A trapped particle with a non-parabolic dispersion

(a) A particle in three dimensions has the energy K + 4r², with ħ = 1 and K = 2p² − 16/(1 + p²) + 8/(1 + p²)², where p is the size of its momentum. Enclose its lowest level, written 4E₀.
(b) As in (a), with K = 2p² − 16/(1 + p²) + 16/(1 + p²)².
(c) As in (a), with K = 2p² − 16/(1 + p²) + 24/(1 + p²)².

Bounds are rounded outwards (lower ones down, upper ones up). Gaps and percentages come from the rounded numbers as printed.

(a) In momentum space the trap acts as the kinetic energy and K as the potential. Renaming p as r and dividing by 4 gives H = −∇² + V. Here V = r²/2 − 4/(1 + r²) + 2/(1 + r²)². The ground state has no node, so work among radial states. Here ∇²ψ = ψ″ + 2ψ′/r, with weight r². Put y = 1/(1 + r²) ∈ (0, 1], so that y′ = −2ry², r² = 1/y − 1 and V = 1/(2y) − 1/2 − 4y + 2y².

For real W(r), integrating ‖ψ′ + Wψ‖² by parts gives H = A†A + U, with A = d/dr + W and U = V + div W − W², where div W = W′ + 2W/r. As A†A ≥ 0, E₀ ≥ inf U, and a number lies under U if the difference can be written with no negative term.

With W = ar, U = (1/2 − a²)/y + a² + 3a − 1/2 − 4y + 2y², and inf U is largest near a = 0.707. For W = 7r/10,
  div W = 21/10 and W² = 49/(100y) − 49/100
  U = 1/(100y) + 209/100 − 4y + 2y²
  y(U − 1/10) = 1/100 + 199y/100 − 4y² + 2y³ = (1 − y)[2y(1 − y) + 1/100] ≥ 0
so E₀ ≥ 1/10 = 0.1.

With W = r(a + by), U = (1/2 − a²)/y + a² − 2ab + 3a − 1/2 + (2ab − b² + b − 4)y + (b² + 2b + 2)y², and inf U is largest near a = 0.707 and b = 0.472. For W = r(7/10 + y/2),
  div W = 21/10 + y/2 + y² and W² = 49/(100y) + 21/100 − 9y/20 − y²/4
  U = 1/(100y) + 139/100 − 61y/20 + 13y²/4
  y(U − 17/25) = 1/100 + 71y/100 − 61y²/20 + 13y³/4 = (13/4)y(y − 61/130)² + (1/100 − 29y/5200) ≥ 0
so E₀ ≥ 17/25 = 0.68.

Upper bound. The mean energy of any trial state is at least E₀. The state ψ = y^a has ⟨yⁿ⁺¹⟩/⟨yⁿ⟩ = (4a + 2n − 3)/(2(2a + n)), and kinetic energy 3a(4a − 3)/(2(2a + 1)). So ⟨H⟩ = 3a(4a − 3)/(2(2a + 1)) + (2a − 1)/(4a − 5) − 1/2 − (4a − 3)/a + (4a − 1)(4a − 3)/(4a(2a + 1)), which has a minimum near a = 1.68, and a = 2 gives E₀ ≤ 3 + 1 − 1/2 − 5/2 + 7/8 = 15/8 < 1.88.

A more flexible state does better. Take ψ = (1 − 2y/3)φ with φ = y², so that ψ′/φ = r(4y² − 4y). Averaging over the normalized φ², ⟨yⁿ⁺¹⟩/⟨yⁿ⟩ = (2n + 5)/(2(n + 4)), so ⟨1/y⟩ = 2, ⟨y⟩ = 5/8, ⟨y²⟩ = 7/16, ⟨y³⟩ = 21/64 and ⟨y⁴⟩ = 33/128. Then
  norm = ⟨1 − 4y/3 + 4y²/9⟩ = 1 − 5/6 + 7/36 = 13/36
  kinetic = ⟨16y − 48y² + 48y³ − 16y⁴⟩ = 10 − 21 + 63/4 − 33/8 = 5/8
  potential = ⟨1/(2y) − 7/6 − 28y/9 + 64y²/9 − 40y³/9 + 8y⁴/9⟩ = 1 − 7/6 − 35/18 + 28/9 − 35/24 + 11/48 = −11/48
and E₀ ≤ (5/8 − 11/48)/(13/36) = 57/52 < 1.10.

So 0.68 ≤ E₀ ≤ 1.10, a gap of 15% of the zero-point energy (2.84). Numerically (uncertified) E₀ ≈ 0.837. On the same scale the lower bounds 0.10 and 0.68 miss it by 26% and 5.5%, and the upper bounds 1.88 and 1.10 by 37% and 9.3%.

(b) Here V = r²/2 − 4/(1 + r²) + 4/(1 + r²)². Put y = 1/(1 + r²) ∈ (0, 1], so that y′ = −2ry², r² = 1/y − 1 and V = 1/(2y) − 1/2 − 4y + 4y².

With W = ar, U = (1/2 − a²)/y + a² + 3a − 1/2 − 4y + 4y², and inf U is largest near a = 0.707. For W = 7r/10,
  div W = 21/10 and W² = 49/(100y) − 49/100
  U = 1/(100y) + 209/100 − 4y + 4y²
  y(U − 11/10) = 1/100 + 99y/100 − 4y² + 4y³ = 4y(y − 1/2)² + (1/100)(1 − y) ≥ 0
so E₀ ≥ 11/10 = 1.1.

Upper bound. The state ψ = y^a has ⟨yⁿ⁺¹⟩/⟨yⁿ⟩ = (4a + 2n − 3)/(2(2a + n)), and kinetic energy 3a(4a − 3)/(2(2a + 1)). So ⟨H⟩ = 3a(4a − 3)/(2(2a + 1)) + (2a − 1)/(4a − 5) − 1/2 − (4a − 3)/a + (4a − 1)(4a − 3)/(2a(2a + 1)), which has a minimum near a = 1.63, and a = 3/2 gives E₀ ≤ 27/16 + 2 − 1/2 − 2 + 5/4 = 39/16 < 2.44.

A more flexible state does better. Take ψ = (1 − 2y/3)φ with φ = y², so that ψ′/φ = r(4y² − 4y). Averaging over the normalized φ², ⟨yⁿ⁺¹⟩/⟨yⁿ⟩ = (2n + 5)/(2(n + 4)), so ⟨1/y⟩ = 2, ⟨y⟩ = 5/8, ⟨y²⟩ = 7/16, ⟨y³⟩ = 21/64 and ⟨y⁴⟩ = 33/128. Then
  norm = ⟨1 − 4y/3 + 4y²/9⟩ = 1 − 5/6 + 7/36 = 13/36
  kinetic = ⟨16y − 48y² + 48y³ − 16y⁴⟩ = 10 − 21 + 63/4 − 33/8 = 5/8
  potential = ⟨1/(2y) − 7/6 − 28y/9 + 82y²/9 − 64y³/9 + 16y⁴/9⟩ = 1 − 7/6 − 35/18 + 287/72 − 7/3 + 11/24 = 0
and E₀ ≤ (5/8)/(13/36) = 45/26 < 1.74.

So 1.10 ≤ E₀ ≤ 1.74, a gap of 33% of the zero-point energy (1.94). Numerically (uncertified) E₀ ≈ 1.304. On the same scale the lower bound misses it by 11%, and the upper bounds 2.44 and 1.74 by 59% and 22%.

(c) Here V = r²/2 − 4/(1 + r²) + 6/(1 + r²)². Put y = 1/(1 + r²) ∈ (0, 1], so that y′ = −2ry², r² = 1/y − 1 and V = 1/(2y) − 1/2 − 4y + 6y².

With W = ar, U = (1/2 − a²)/y + a² + 3a − 1/2 − 4y + 6y², and inf U is largest near a = 0.707. For W = 2r/3,
  div W = 2 and W² = 4/(9y) − 4/9
  U = 1/(18y) + 35/18 − 4y + 6y²
  y(U − 43/30) = 1/18 + 23y/45 − 4y² + 6y³ = 6y(y − 3/8)² + (1/2)(y − 1/3)² + y/1440 ≥ 0
so E₀ ≥ 43/30 > 1.43.

Upper bound. The state ψ = y^a has ⟨yⁿ⁺¹⟩/⟨yⁿ⟩ = (4a + 2n − 3)/(2(2a + n)), and kinetic energy 3a(4a − 3)/(2(2a + 1)). So ⟨H⟩ = 3a(4a − 3)/(2(2a + 1)) + (2a − 1)/(4a − 5) − 1/2 − (4a − 3)/a + 3(4a − 1)(4a − 3)/(4a(2a + 1)), which has a minimum near a = 1.60, and a = 3/2 gives E₀ ≤ 27/16 + 2 − 1/2 − 2 + 15/8 = 49/16 < 3.07.

A more flexible state does better. Take ψ = (1 − y)φ with φ = y², so that ψ′/φ = r(6y² − 4y). Averaging over the normalized φ², ⟨yⁿ⁺¹⟩/⟨yⁿ⟩ = (2n + 5)/(2(n + 4)), so ⟨1/y⟩ = 2, ⟨y⟩ = 5/8, ⟨y²⟩ = 7/16, ⟨y³⟩ = 21/64 and ⟨y⁴⟩ = 33/128. Then
  norm = ⟨1 − 2y + y²⟩ = 1 − 5/4 + 7/16 = 3/16
  kinetic = ⟨16y − 64y² + 84y³ − 36y⁴⟩ = 10 − 28 + 441/16 − 297/32 = 9/32
  potential = ⟨1/(2y) − 3/2 − 5y/2 + 27y²/2 − 16y³ + 6y⁴⟩ = 1 − 3/2 − 25/16 + 189/32 − 21/4 + 99/64 = 9/64
and E₀ ≤ (9/32 + 9/64)/(3/16) = 9/4 = 2.25.

So 1.43 ≤ E₀ ≤ 2.25, a gap of 48% of the zero-point energy. Numerically (uncertified) E₀ ≈ 1.702. On the same scale the lower bound misses it by 16%, and the upper bounds 3.07 and 2.25 by 80% and 32%.